Sum-rule bounds on the Van Vleck susceptibility of HNF⁻

HNF⁻ lies in the yz plane, with z pointing from N to F and H on the +y side. It has N–H = 1.05 Å, N–F = 1.56 Å and ∠HNF = 95°. Ĥ is the Coulomb Hamiltonian of 8 electrons (10 more are frozen) in 8 orbitals: 1a″² 6a′² 7a′² 2a″² of Hartree–Fock (RHF) in aug-cc-pVDZ, and the 4 virtual combinations spanning their coupled response to a magnetic field along z. Its rounded integrals define a finite-basis problem, not the continuum one. Energies are in Eh, with totals counted from E(RHF) = −154.357 Eh. The Fock levels are 1a″ −0.347 (92% on F), 6a′ −0.316 (77% on F), 7a′ −0.199 (65% on N), 2a″ −0.093 (91% on N), v₁ 0.529, v₂ 0.789, v₃ 1.154 and v₄ 1.314. Percentages are uncertified weights of orbitals on atoms and, below, of vectors in excitations i → a of the RHF determinant (only the largest are listed).

ψ is the lowest of 900 ¹A′ states (in Cs). An excited state n, at ω above it, has strength s = |⟨n|L_z|ψ⟩|², with the electrons' angular momentum taken about the centre of nuclear charge. Bound ξ_zz = ½Σs/ω in atomic units, from the sums m_k = Σsωᵏ, which are expectation values in ψ, and a sharp floor under ω. Bounds are rounded outwards. Widths are taken from the printed bounds; other table entries, intermediate steps and diagnostics use unrounded values.

L_z takes ψ into 864 excited ¹A″ states, as 54% 7a′ → v₂, 19% 2a″ → v₁ and 9.6% 6a′ → v₂. The lowest (98% 2a″ → v₁) has ω ≥ Δ = 0.238. Both ψ and Δ come from an untimed diagonalization, and are then verified. The sums are m₀ = 0.352956, m₁ = 0.251020, m₂ = 0.219855 and m₃ = 0.229516. Putting every ω at Δ gives Unsöld's ξ_zz ≤ ½m₀/Δ = 0.17648/0.238 ≈ 0.742. The mean is a₁ = m₁/m₀ = 0.71119, so by convexity ξ_zz ≥ 0.17648/0.71119 ≈ 0.248. With the variance b₁² = m₂/m₀ − a₁² ≈ 0.11710, the worst case is a 2×2 matrix with elements a₁, b₁ and a* that has one level at Δ. That needs a* = 0.238 + 0.11710/(0.71119 − 0.238) ≈ 0.4855, so ξ_zz ≤ 0.17648/(0.71119 − 0.11710/0.4855) ≈ 0.376. From m₃ the true element is a₂ ≈ 1.059, and 0.17648/(0.71119 − 0.11710/1.059) ≈ 0.293 is a lower bound again. In general the sums through m_2k fix k Lanczos steps, and ξ_zz = ½m₀/(a₁ − b₁²/(a₂ − b₂²/…)). As the derivatives of 1/ω alternate in sign, this is too low when cut off after a_k (Gauss), and too high when closed by the a* that puts a pole at Δ (Radau):
k | a_k | b_k | a* | ξ_zz ≥ | ≤ | width/middle
1 | 0.7112 | 0.3422 | 0.4855 | 0.248 | 0.376 | 41%
2 | 1.059 | 0.6993 | 1.091 | 0.293 | 0.340 | 15%
3 | 1.594 | 0.8859 | 1.798 | 0.317 | 0.335 | 5.5%
4 | 2.370 | 1.151 | 2.551 | 0.3287 | 0.3340 | 1.6%
5 | 3.052 | 1.063 | 2.493 | 0.3327 | 0.3338 | 0.33%
6 | 3.605 | 1.560 | 2.426 | 0.33342 | 0.33374 | 0.096%
7 | 3.638 | 1.322 | 1.680 | 0.33360 | 0.33371 | 0.033%
8 | 3.789 | 1.744 | 1.680 | 0.333639 | 0.333687 | 0.014%

The 8 steps take 4 ms. At k = 2, Gauss puts the rounded strengths 0.2564 at 0.501 and 0.0966 at 1.269, and Radau 0.0841 at 0.238, 0.2522 at 0.795 and 0.0166 at 1.828. The uncertified spectrum's main lines are 0.0749 at 0.239 (98% 2a″ → v₁), 0.187 at 0.700 (96% 7a′ → v₂) and 0.0338 at 0.827 (94% 6a′ → v₂). Radau's pole at Δ gives 52% of its bound, and the real level 47% of ξ_zz. The upper side has 13% of the unrounded slack.

For comparison, coupled Hartree–Fock with all electrons and all of aug-cc-pVDZ gives ξ_zz = 0.449 (uncertified).

Changing ∠HNF from 95°, with new orbitals:
∠HNF | Δ | m₀ | a₁ | b₁ | ξ_zz at k = 1 | at k = 8
90° | 0.182 | 0.3593 | 0.6963 | 0.348 | [0.258, 0.443] | [0.382543, 0.382602]
120° | 0.131 | 0.3189 | 0.5888 | 0.477 | [0.270, 0.705] | [0.6069, 0.6080]
140° | 0.087 | 0.4283 | 0.2245 | 0.322 | [0.953, 2.116] | [2.0611, 2.0637]
160° | 0.051 | 0.6593 | 0.09492 | 0.222 | [3.47, 6.24] | [6.068, 6.102]

So ξ_zz is lower at 95° than at any other value shown.